Quantum free energy of scalar vibrations on a three-dimensional net with coordination 4 and 6 at T = 1/10

The infinite net has sites A, B and C in each cell (r₁,r₂,r₃). The bonds are A–B, A–B(0,−1,0), A–C(0,0,−1), A–C(1,−1,−1), B–C, B–C(1,0,0), B–C(0,−1,0), B–C(1,−1,0) and their translates, where a bare letter means cell 0. Each site has one displacement u, with mass 1 on A, C and 2 on B. Bonds have energy ½κ(u − u′)², with κ = 1 on every bond. With ħ and Boltzmann's constant 1, bound W, the excess of the quantum over the classical free energy per mode.

Bounds are rounded outwards (lower ones down, upper ones up), and the gaps between them come from the printed numbers.

W is the mean of g = T ln(sinh y/y), y = 5√x, over the eigenvalues x = ω² of D, the matrix of force constants with each row divided by the mass of its site. As a sum of T ln(1 + x/ν²) over Matsubara frequencies ν, g(x) has derivatives of alternating sign. The absolute entries of D map the site weights (4, 3, 7) to (36, 27, 62), at most 9 times as much, so x ≤ 9.

Site A has two springs to mass 2 and two springs to mass 1, so Dᵢᵢ = 4 and (D²)ᵢᵢ = 4² + 2×1/2 + 2×1 = 19.
Site B has six springs to mass 1, so Dᵢᵢ = 3 and (D²)ᵢᵢ = 3² + 6×1/2 = 12.
Site C has four springs to mass 2 and two springs to mass 1, so Dᵢᵢ = 6 and (D²)ᵢᵢ = 6² + 4×1/2 + 2×1 = 40.

For k = 0, 1, …, the moments mₖ = ⟨xᵏ⟩ begin 1, 13/3, 71/3, 442/3, 2966/3, 41621/6, 300409/6, 2210969/6. The means of (9 − x)xᵏ begin 14/3, 46/3, 197/3, 1012/3, 11767/6, 37090/3.

A Gauss, Radau or Lobatto rule replaces the spectrum by a few weighted nodes with the same moments up to order K, fixing none, one or both ends of x's range as nodes. The others are the roots of a polynomial that is orthogonal under the weight which vanishes at those ends. The rule integrates a Hermite interpolant of g, whose remainder has one sign, so rules with a node at 0 give lower bounds and the others upper bounds.
K = 1: Lobatto gives (14/27) g(0) + (13/27) g(9), so W ≥ 0.558.
   Gauss gives g(13/3), so W ≤ 0.738.
K = 2: Radau gives (44/213) g(0) + (169/213) g(71/13), so W ≥ 0.677.
   Radau gives (49/60) g(23/7) + (11/60) g(9) ≈ 0.504 + 0.213, so W ≤ 0.717.
K = 3: Lobatto gives (214/1773) g(0) + 0.75897 g(197/46) + (235/1953) g(9) ≈ 0 + 0.55537 + 0.13957, so W ≥ 0.694.
   Gauss, from the roots of 44x² − 403x + 705, gives 0.5553 g(2.355) + 0.44467 g(6.8043) ≈ 0.2744 + 0.4349, so W ≤ 0.710.
K = 4: Radau, from the roots of 235x² − 2392x + 5074, gives 0.05328 g(0) + 0.59014 g(3.0133) + 0.3566 g(7.165) ≈ 0 + 0.3438 + 0.3600, so W ≥ 0.7038.
   Radau, from the roots of 214x² − 1702x + 2581, gives 0.454777 g(2.0394) + 0.486416 g(5.914) + 0.0588065 g(9) ≈ 0.20381 + 0.43622 + 0.06821, so W ≤ 0.7083.
K = 5: Lobatto, from the roots of 5162x² − 47518x + 89937, gives 0.037147 g(0) + 0.52926 g(2.6632) + 0.39812 g(6.5422) + 0.035475 g(9) ≈ 0 + 0.2841 + 0.3801 + 0.0411, so W ≥ 0.7053.
   Gauss, from the roots of 1622x³ − 21316x² + 79041x − 77007, gives 0.27716 g(1.5365) + 0.44759 g(4.1378) + 0.27525 g(7.4675) ≈ 0.10201 + 0.32039 + 0.28504, so W ≤ 0.7075.
K = 6: Radau, from the roots of 51338x³ − 758434x² + 3354303x − 4245861, gives 0.022694 g(0) + 0.40348 g(2.1877) + 0.346742 g(4.95279) + 0.22708 g(7.633) ≈ 0 + 0.18969 + 0.27826 + 0.23832, so W ≥ 0.70627.
   Radau, from the roots of 30068x³ − 357010x² + 1161912x − 967557, gives 0.199635 g(1.2855) + 0.457570 g(3.5636) + 0.323458 g(7.0243) + 0.0193372 g(9) ≈ 0.06470 + 0.29746 + 0.32263 + 0.02243, so W ≤ 0.70722.

Gaps are relative to the last row's midpoint, W ≈ 0.707, and some odd K are skipped.
K | W ≥ | W ≤ | gap/W
6 | 0.70627 | 0.70722 | 0.13%
7 | 0.70661 | 0.70710 | 0.069%
8 | 0.70678 | 0.70704 | 0.037%
10 | 0.706895 | 0.706971 | 0.011%
12 | 0.706928 | 0.706954 | 0.0037%
14 | 0.7069395 | 0.7069481 | 0.0012%
16 | 0.7069426 | 0.7069459 | 0.00047%
These rules and 16 exact moments took 0.2 s. The Wigner–Kirkwood series begins 65/36 − 1775/216 + 138125/1701 − 4634375/4536 ≈ −946.9, with growing terms. Over a range of T, K = 8 gives:
T | W ≥ | W ≤
2/5 | 0.368610 | 0.368611
1/5 | 0.550145 | 0.550165
1/10 | 0.70678 | 0.70704
1/20 | 0.81932 | 0.82003
1/40 | 0.8927 | 0.8939

The derivatives of √x and ln x alternate too, so the K = 16 rules put the zero-point energy per mode at 1.00186 ≤ ⟨ω⟩/2 ≤ 1.00206. For the classical free energy T⟨ln(ω/T)⟩ they give only the upper bound 0.2951, since the lower rule has a node at ω = 0.